Does a four-body molecule of mass ratio 207 lie below its two atoms?

In the 3D continuum and in atomic units, two particles of mass 207 and charge 1 and two of mass 1 and charge −1 interact by Coulomb forces alone. No exchange symmetry is imposed. Bound E, the bottom of the spectrum at zero total momentum.

Final and intermediate bounds are rounded outwards (lower ones down, upper ones up), with their coefficients rounded in the safe direction. Percentages come from the printed bounds, and any after "at least" is rounded down.

1. Hylleraas and Ore's state. Call the positive particles 3 and 4, a distance R apart. Take ψ = φ + χ, with φ = exp(−(4r₁₃ + r₁₄ + 4r₂₄ + r₂₃)/2) and χ the same with 1 and 2 swapped. ψ is also unchanged by swapping 3 with 4, or (1, 2) with (3, 4). So the two repulsions, the four attractions and the four ⟨p²⟩ are each equal, and χ² counts as φ². At fixed R the integrals over 1 and 2 factor into convolutions, here divided by 4π.
For φ², in units of 2/3375, e^(−4r) with e^(−r) gives f = −(16/R − 60)e^(−R) + (16/R + 15)e^(−4R). A factor 1/r on the first gives g = −(15/R − 225/2)e^(−R) + (15/R)e^(−4R) and one on the second gives h = (60/R)e^(−R) − (60/R + 225/2)e^(−4R).
The norm is ∫f²R² = 146529/256, each repulsion is ∫f²R = 23265/64 + 256·ln(25/16) ≈ 477.765, and the attractions are ∫fgR² = 76545/64 and ∫fhR² = 251505/512. By parts, each p² gives (4∫fgR² + ∫fhR²)/2 ≈ 2637.64.
For φχ, in units of 1/750, e^(−5r/2) with e^(−5r/2) gives f = (12 + 30R + 25R²)e^(−5R/2). A factor 1/r on the first gives g = (30 + 75R)e^(−5R/2).
The norm is ∫f²R² = 38.016, each repulsion is ∫f²R = 48, and the attractions are ∫fgR² = 60.48. With θ the angle at 1, ∇₁φ·∇₁χ = (2 + (17/4)·cos θ)φχ, and by parts 1 + cos θ averages like 0.8/r₁₃. So each p² gives 3.4∫fgR² − (9/4)∫f²R² = 120.096.
Adding them with the weights 1 and (9/4)², the squared ratio of their units, ⟨pᵢ²⟩ ≤ 4.24357 for all four, and the four attractions less the two repulsions are at least 4.12855. As Σ 1/(2mᵢ) = 208/207, the best dilation gives E ≤ −4.12855²/(4·(208/207)·4.24357) ≤ −0.9993.

2. Equal shares. Drop the repulsions, and let each particle split its kinetic energy equally among its attractive pairs. Each of the 4 pairs is a hydrogen atom, ak² − 1/r ≥ −1/(4a), where k is conjugate to r and a = 1/828 + 1/4 = 52/207. So E ≥ −4/(4·(52/207)) = −207/52 ≥ −3.9808.

3. Tuned shares. Write the momenta as Q/2 + uᵢ for the positive particles and −Q/2 + vⱼ for the negative ones, where Σ uᵢ = Σ vⱼ = 0. Let S = Σ uᵢ² and S′ = Σ vⱼ². The commutators of rᵢⱼ with uᵢ, −vⱼ and Q are 1/2, 1/2 and 1 times the canonical one. The kinetic energy is S/414 + S′/2 + 52Q²/207. Since (1/2)·0.0671 + (1/2)·0.965 + 0.48395 = 1, k = 0.0671uᵢ − 0.965vⱼ + 0.48395Q is conjugate to rᵢⱼ, and Σ k² ≤ 0.0090049S + 1.8625S′ + 0.93684Q². With a = 0.268, aΣ k² is at most the kinetic energy, term by term, so E ≥ −4/(4·0.268) = −250/67 ≥ −3.7314.

4. Onsager's argument. Split 1/r = w + s with s = δ/(e^(δr) − 1). At wavenumber cδ, w's Fourier transform is proportional to 1/c² − Σ 2n/(n² + c²)², which is positive (Mathieu). So Σ qᵢqⱼw ≥ 0 with i = j included, and w(0) = δ/2. The w terms of all pairs are at least −(2 + 2)δ/4. Of the s terms keep only the attractions, with the last step's a and Hulthén's ak² − s ≥ −(1 − aδ)²/(4a):
E ≥ −4(1 − 0.268δ)²/(4·0.268) − δ ≥ −3.7314 + δ − 0.268δ². At δ = 1.9, E ≥ −2.7989.

Result: −2.7989 ≤ E ≤ −0.9993. Relative to the binding of two separate atoms, 207/208, the gaps are 300% (equal shares), 275% (tuned shares) and 181% (Onsager). Two separate atoms of reduced mass 207/208 have the energy −207/208. The trial state is at least 0.41% lower, so the system can't split that way (an ion and a free particle aren't examined). Both energies scale with the reduced mass, so that holds at every mass ratio.